Weighted clusters for the spin-1/2 Heisenberg model on the square-kagome lattice with the diameters of its octagons, J = (1, 1, 1, 1)

Spins 1/2 sit on the infinite square-kagome lattice with the diameters of its octagons. Its 2D cell has six sites (A1, A2, B1 to B4), and B3(0,1) is B3 shifted by (0,1) cells. Each cell's 16 bonds form four symmetry classes:
class 1, J₁ = 1: A1–B1, A1–B2, A1–B3(0,1), A1–B4(0,1), A2–B1, A2–B2(−1,0), A2–B3, A2–B4(−1,0) (making a connected net)
class 2, J₂ = 1: B1–B2, B1–B3, B2–B4, B3–B4 (making squares)
class 3, J₃ = 1: A1–A1(1,0), A2–A2(0,1) (diameters, making chains)
class 4, J₄ = 1: B1–B4(−1,1), B2–B3(1,1) (diameters, making dimers)
H = Σ J Sᵢ·Sⱼ counts each bond once, with ħ = 1. Bound the ground-state energy per site, e.

Bounds are rounded outwards (lower ones down, upper ones up). Unless stated otherwise, gaps and percentages come from the printed numbers.

Let c₁, c₂, c₃, c₄ be the means of ⟨S·S⟩ over each class. Then e = (4/3)c₁ + (2/3)c₂ + (1/3)c₃ + (1/3)c₄. Adding angular momenta shows 2c₁ + 2c₂ + c₄ ≥ −7/4 on a five-arm star (B1, A1, A2, B2, B3, B4(−1,1)) and 4c₁ + 2c₃ ≥ −2 on a six-arm star (A1, B1, B2, A1(1,0), A1(−1,0), B3(0,1), B4(0,1)). Multiplying by 1/3 and 1/6 and summing gives e ≥ −0.9167.

Any state bounds e from above. These repeat a unit along the given cell vectors, perhaps with commuting or disjoint gates on top, so that interval arithmetic can evaluate them on the infinite lattice.
optimized unit | repeated by | e ≤
24 unentangled spins | (2,0) (0,2) | −0.4166
24 spins with 64 commuting gates exp(−iθSᶻSᶻ), one a bond, in local axes | (2,0) (0,2) | −0.5475
one 12-site cluster | (1,1) (1,−1) | −0.5173
one 16-site and one 8-site cluster joined by six 4-site gates | (2,0) (0,2) | −0.5622

For Anderson's cluster bound, spread one cell's total couplings, 8 for c₁, 4 for c₂, 2 for c₃ and 2 for c₄, over the matching terms in a cluster, to make an operator W. Averaged over its symmetry copies, ⟨W⟩ = 6e in the ground state, so e ≥ λ/6 for its lowest eigenvalue λ. The weights can be tuned, and other terms added with weights that cancel over equivalent places, since neither changes that average. These are six of 48 clusters tried with tuned weights, each the best trade-off of bound and simplicity in its size range, except V, picked as a weaker contrast:
I, a class-1 bond with five of its eight neighbours: A1, B1, B2, B3, A2, B4(−1,1), A1(−1,0)
II, a class-1 bond with seven of its eight neighbours: A1, B1, B2, B3, A2, B3(0,1), B4(0,1), B4(−1,1), A1(−1,0)
III, a triangle with eight of its ten neighbours: A1, B1, B2, B3, B4, A2, A2(1,0), A1(1,0), A1(−1,0), B3(1,1), B4(−1,1)
IV, a triangle with its ten neighbours: A1, B1, B2, B3, B4, A2, A2(1,0), B3(0,1), B4(0,1), A1(1,0), A1(−1,0), B3(1,1), B4(−1,1)
V, A1 with four of its six neighbours and eight further sites: A1, B1, B2, B3(0,1), B4(0,1), A2, A2(1,0), A2(0,1), A2(1,1), B1(1,0), B2(−1,0), B3(1,1), B4(−1,1)
VI, a class-3 bond with eight of its ten neighbours and six further sites: A1, A1(1,0), B2, B1(1,0), B4(0,1), B3(1,1), A2(1,0), A2(1,1), B1, B2(1,0), B3(0,1), B4(1,1), B4, B2(0,1), B3(1,0), B1(1,1)

The table has certified lower bounds on e, with the number of free weights in brackets. The gap is from a row's best bound to the best trial state's energy, relative to that energy's magnitude, 0.5622.
cluster | sites | bonds by class | equal weights | tuned weights | added pair terms | added four-site terms | gap | seconds
I | 7 | 5+2+1+1 | −0.8495 | −0.7629 (5) | −0.7601 (10) | −0.7596 (30) | 35% | 0.2
II | 9 | 7+3+1+1 | −0.8880 | −0.7392 (8) | −0.7376 (21) | −0.7353 (88) | 31% | 2
III | 11 | 8+4+2+2 | −0.8282 | −0.7058 (5) | −0.6982 (11) | −0.6947 (63) | 24% | 3
IV | 13 | 10+5+2+2 | −0.8212 | −0.6820 (7) | −0.6726 (19) | not run | 20% | 2
V | 13 | 12+2+2+4 | −0.9557 | −0.8379 (2) | −0.8304 (6) | not run | 48% | 0.7
VI | 16 | 16+8+2+2 | −0.7417 | −0.7261 (1) | −0.7257 (2) | not run | 29% | 20
On IV, tuned weights close 54% of the gap from −0.8212 and added pair terms 3.6%. The 11 sites of III beat the 13 of V by 0.1357.

Number the sites of IV from 1 to 13. Each row's terms share its weight evenly.
for | terms | equal weight | mean in a ground state of that W | tuned weight
c₁ | 1–2, 1–3 | 1.6 | −0.236 | 3.95
c₁ | 1–8, 1–9 | 1.6 | 0.000 | 1.81
c₁ | 2–6, 3–7 | 1.6 | −0.059 | 1.47
c₁ | 4–6, 5–7 | 1.6 | −0.617 | 0.65
c₁ | 10–12, 11–13 | 1.6 | −0.346 | 0.12
c₂ | 2–3 | 0.8 | −0.009 | 2.01
c₂ | 2–4, 3–5 | 1.6 | 0.002 | 1.55
c₂ | 4–5 | 0.8 | −0.334 | 0.01
c₂ | 8–9 | 0.8 | −0.750 | 0.43
c₃ | 1–10, 1–11 | 2 | −0.418 | 2
c₄ | 2–13, 3–12 | 2 | −0.602 | 2
Equal weights let c₁ be −0.617 on 4–6 but 0.000 on the equivalent 1–8. Tuning gives these two terms the weights 0.33 and 0.91, and both means become −0.179 in a mixture of the tuned W's lowest states. For total Sᶻ = 1/2, 3/2, 5/2, 7/2, 9/2, W's lowest levels are −4.0918, −4.0525, −3.9467, −3.6978, −2.9078, and no other sector goes below the least of them. With these rounded weights, interval Cholesky factorization proves W ≥ −4.0919, so e ≥ −0.6820.

That optimum still tells apart operators that the lattice makes equivalent. Added terms equalize the sets (a), (b) and (c) in turn, each the best of up to four tried, using seven of the twelve further free weights.
set | added terms | mean just before its turn | weight
(a) | S·S on 1–4, 1–5 | 0.065 | 0.07
(a) | S·S on 2–7, 3–6 | 0.056 | 0.22
(a) | S·S on 4–7, 5–6 | −0.091 | −0.29
(b) | S·S on 1–6, 1–7 | 0.074 | 0.29
(b) | S·S on 6–11, 7–10 | −0.118 | −0.29
(c) | S·S on 1–12, 1–13 | 0.127 | 0.12
(c) | S·S on 2–11, 3–10 | 0.114 | −0.31
(c) | S·S on 6–8, 7–9 | −0.020 | −0.08
(c) | S·S on 6–13, 7–12 | 0.125 | 0.06
(c) | S·S on 8–11, 9–10 | 0.132 | 0.21
The eleven earlier weights are now 3.86, 1.77, 1.73, 0.52, 0.12, 2.02, 1.62, 0.03, 0.33, 2, 2. With this rounding, W ≥ −4.0609, so e ≥ −0.6769, a gain of 0.0051. With unrounded weights, the three steps bring 42%, 35% and 23% of the gain. The table's −0.6726 comes from a separate certificate, with all 19 free weights tuned to seven decimals.

The best lower bound is the table's entry for IV with added pair terms, whose certificate isn't printed. So −0.6726 ≤ e ≤ −0.5622, which is 0.1456 to 0.2560 below the unentangled state's −0.4166. Diagonalizing 18 sites with periods (1,1) (1,−2) gives an uncertified −0.5654.
uncertified mean | optimum of cluster IV | best trial state | difference × coefficient in e
c₁ | −0.1717 | −0.1745 | −0.0037
c₂ | −0.2175 | −0.1418 | 0.0505
c₃ | −0.3923 | −0.2703 | 0.0407
c₄ | −0.5036 | −0.4348 | 0.0229
The last column adds up to 0.1104, which is cluster IV's gap.

Retuning cluster IV, without added terms, at other values of J₃ gives these bounds, beside its uncertified means:
J₃ | e ≥ | c₁ | c₂ | c₃ | c₄
0.25 | −0.5961 | −0.25 | −0.12 | −0.27 | −0.49
0.5 | −0.6213 | −0.22 | −0.17 | −0.33 | −0.50
0.75 | −0.6504 | −0.20 | −0.19 | −0.36 | −0.50
1.25 | −0.7154 | −0.16 | −0.24 | −0.41 | −0.50
1.5 | −0.7504 | −0.15 | −0.25 | −0.43 | −0.50
2 | −0.8234 | −0.13 | −0.28 | −0.45 | −0.50
Used as a trial state at another J₃, the original ground state has energy e + ((1/3)c₃)(J₃ − 1), which can't be below that row's bound. Since e ≤ −0.5622, J₃ = 0.25 gives c₃ ≤ (−0.5961 + 0.5622)/(−0.25) ≤ 0.136.